A sum of squares for spinless fermions on an open ladder of three rungs

The c are fermion operators, and n = c†c. There are N particles. Enclose the lowest eigenvalue E₀ of
  H = −n₁n₂ − n₁n₃ − n₂n₄ + 2n₃n₄ − n₃n₅ − n₄n₆ − n₅n₆ − (3c†₁c₂ + c†₁c₃ + c†₂c₄ + 3c†₃c₄ + c†₃c₅ + c†₄c₆ + 3c†₅c₆ + h.c.); N = 2

Bounds are rounded outwards (lower ones down, upper ones up). Unless stated otherwise, percentages come from the rounded numbers as printed.

The aim is to write the energy as a constant plus squares A†A, whose means cannot be negative. H is unchanged by complex conjugation and the site permutations (1 5)(2 6) and (1 2)(3 4)(5 6). Average the ground state over the group that these generate, and write ≃ between operators that then have equal means. Then H ≃ −12c†₁c₂ − 8c†₁c₃ − 6c†₃c₄ − 2n₁n₂ − 4n₁n₃ + 2n₃n₄. Take
  A₁ = 10c₃ − 9c₄ − 4c₅ + 2c₆ + 3n₄c₆ − n₅c₃
    A₁†A₁ = 100n₃ + 81n₄ + 16n₅ + 4n₆ − 19n₃n₅ + 21n₄n₆ − (90c†₃c₄ + 40c†₃c₅ − 20c†₃c₆ − 36c†₄c₅ + 18c†₄c₆ + 8c†₅c₆ − 30n₄c†₃c₆ + 12n₄c†₅c₆ − 9n₅c†₃c₄ + 2n₅c†₃c₆ + 3n₄n₅c†₃c₆ + h.c.) ≃ 20n₁ + 181n₃ − 16c†₁c₂ − 116c†₁c₃ + 112c†₁c₄ − 180c†₃c₄ + 2n₁n₃ − 4n₁c†₂c₃ + 18n₁c†₃c₄ − 24n₃c†₁c₂ + 60n₃c†₁c₄ − 6n₁n₄c†₂c₃
  A₂ = 3c†₁ + 5c†₂ + 5c†₃ + 4c†₄ − n₁c†₂ + n₁c†₃ + 5n₃c†₁
    A₂†A₂ = 75 − 7n₁ − 25n₂ + 30n₃ − 16n₄ + 9n₁n₂ − 66n₁n₃ − (12c†₁c₂ + 48c†₁c₃ + 12c†₁c₄ + 25c†₂c₃ + 20c†₂c₄ + 20c†₃c₄ − n₁c†₂c₃ − 4n₁c†₂c₄ + 4n₁c†₃c₄ + 20n₃c†₁c₂ + 20n₃c†₁c₄ + h.c.) ≃ 75 − 32n₁ + 14n₃ − 24c†₁c₂ − 136c†₁c₃ − 74c†₁c₄ − 40c†₃c₄ + 9n₁n₂ − 66n₁n₃ + 2n₁c†₂c₃ − 8n₁c†₃c₄ + 8n₂c†₁c₃ − 40n₃c†₁c₂ − 40n₃c†₁c₄
  A₃ = 5n₁ − 5c†₁c₂ − n₁n₃
    A₃†A₃ = 25n₁ + 25n₂ − 25n₁n₂ − 9n₁n₃ − (25c†₁c₂ − 5n₃c†₁c₂ + h.c.) ≃ 50n₁ − 50c†₁c₂ − 25n₁n₂ − 9n₁n₃ + 10n₃c†₁c₂
  A₄ = c†₁c₃ − 12n₁n₂
    A₄†A₄ = n₃ + 144n₁n₂ − n₁n₃ − (12n₂c†₁c₃ + h.c.) ≃ n₃ + 144n₁n₂ − n₁n₃ − 24n₂c†₁c₃
  (Σn − 2) ≃ −2 + 4n₁ + 2n₃, whose mean is 0
Let W = 2A₁†A₁ + 3A₂†A₂ + 17A₃†A₃ + A₄†A₄ − 199(Σn − 2), and compare it with the energy term by term:
operator | coefficient in W | in 80H
c†₁c₂ | 2·(−16) + 3·(−24) + 17·(−50) = −954 | −960
c†₁c₃ | 2·(−116) + 3·(−136) = −640 | −640
c†₃c₄ | 2·(−180) + 3·(−40) = −480 | −480
n₁n₂ | 3·9 + 17·(−25) + 144 = −254 | −160
n₁n₃ | 2·2 + 3·(−66) + 17·(−9) − 1 = −348 | −320
n₃n₄ | 0 | 160
n₃ | 2·181 + 3·14 + 1 − 199·2 = 7 | 0
c†₁c₄ | 2·112 + 3·(−74) = 2 | 0
n₃c†₁c₄ | 2·60 + 3·(−40) = 0 | 0
n₁c†₃c₄ | 2·18 + 3·(−8) = 12 | 0
n₁ | 2·20 + 3·(−32) + 17·50 − 199·4 = −2 | 0
n₃c†₁c₂ | 2·(−24) + 3·(−40) + 17·10 = 2 | 0
n₁c†₂c₃ | 2·(−4) + 3·2 = −2 | 0
n₁n₄c†₂c₃ | 2·(−6) = −12 | 0
n₂c†₁c₃ | 3·8 − 24 = 0 | 0
1 | 3·75 − 199·(−2) = 623 | 0
So 80H ≃ W − 623 + 2n₁ − 7n₃ − 6c†₁c₂ − 2c†₁c₄ + 94n₁n₂ + 28n₁n₃ + 160n₃n₄ + 2n₁c†₂c₃ − 12n₁c†₃c₄ − 2n₃c†₁c₂ + 12n₁n₄c†₂c₃. As ⟨W⟩ ≥ 0 and products of n's have means in [0, 1] and the other terms in [−½, ½], E₀ ≥ (−623 − 7 − 3 − 1 − 1 − 6 − 1 − 6)/80 = −81/10 = −8.1.

For an upper bound, take the state (unnormalized; a ket lists its sites' occupations, and its own creation operators stand in the order of those sites):
  4|101000⟩ + 4|100100⟩ + 5|100010⟩ + 5|100001⟩ + 4|011000⟩ + 4|010100⟩ + 5|010010⟩ + 5|010001⟩ + 4|001010⟩ + 4|001001⟩ + 4|000110⟩ + 4|000101⟩ on sites 1, 2, 3, 4, 5 and 6, with ⟨c†₁c₂⟩ = ⟨c†₅c₆⟩ = 41/114, ⟨c†₁c₃⟩ = ⟨c†₂c₄⟩ = ⟨c†₃c₅⟩ = ⟨c†₄c₆⟩ = 10/57, ⟨c†₃c₄⟩ = 16/57, ⟨n₁n₂⟩ = ⟨n₃n₄⟩ = ⟨n₅n₆⟩ = 0, ⟨n₁n₃⟩ = ⟨n₂n₄⟩ = ⟨n₃n₅⟩ = ⟨n₄n₆⟩ = 4/57
This gives −12·(41/114) − 8·(10/57) − 6·(16/57) = −422/57 from the hopping and −4·(4/57) = −16/57 from the interaction. So ⟨H⟩ = −146/19 ≤ −7.6842.

Hence −8.1 ≤ E₀ ≤ −7.6842, a gap of 5.6% of the energy that the trial state gains by hopping (7.404). Numerically (uncertified) E₀ ≈ −7.6974, so the lower bound has 97% of the slack. Of the unrounded lower bound's slack in the ground state, in shares rounded to add up, the squares in turn hold 6%, 22%, 2%, 1%, and the leftover terms 69%.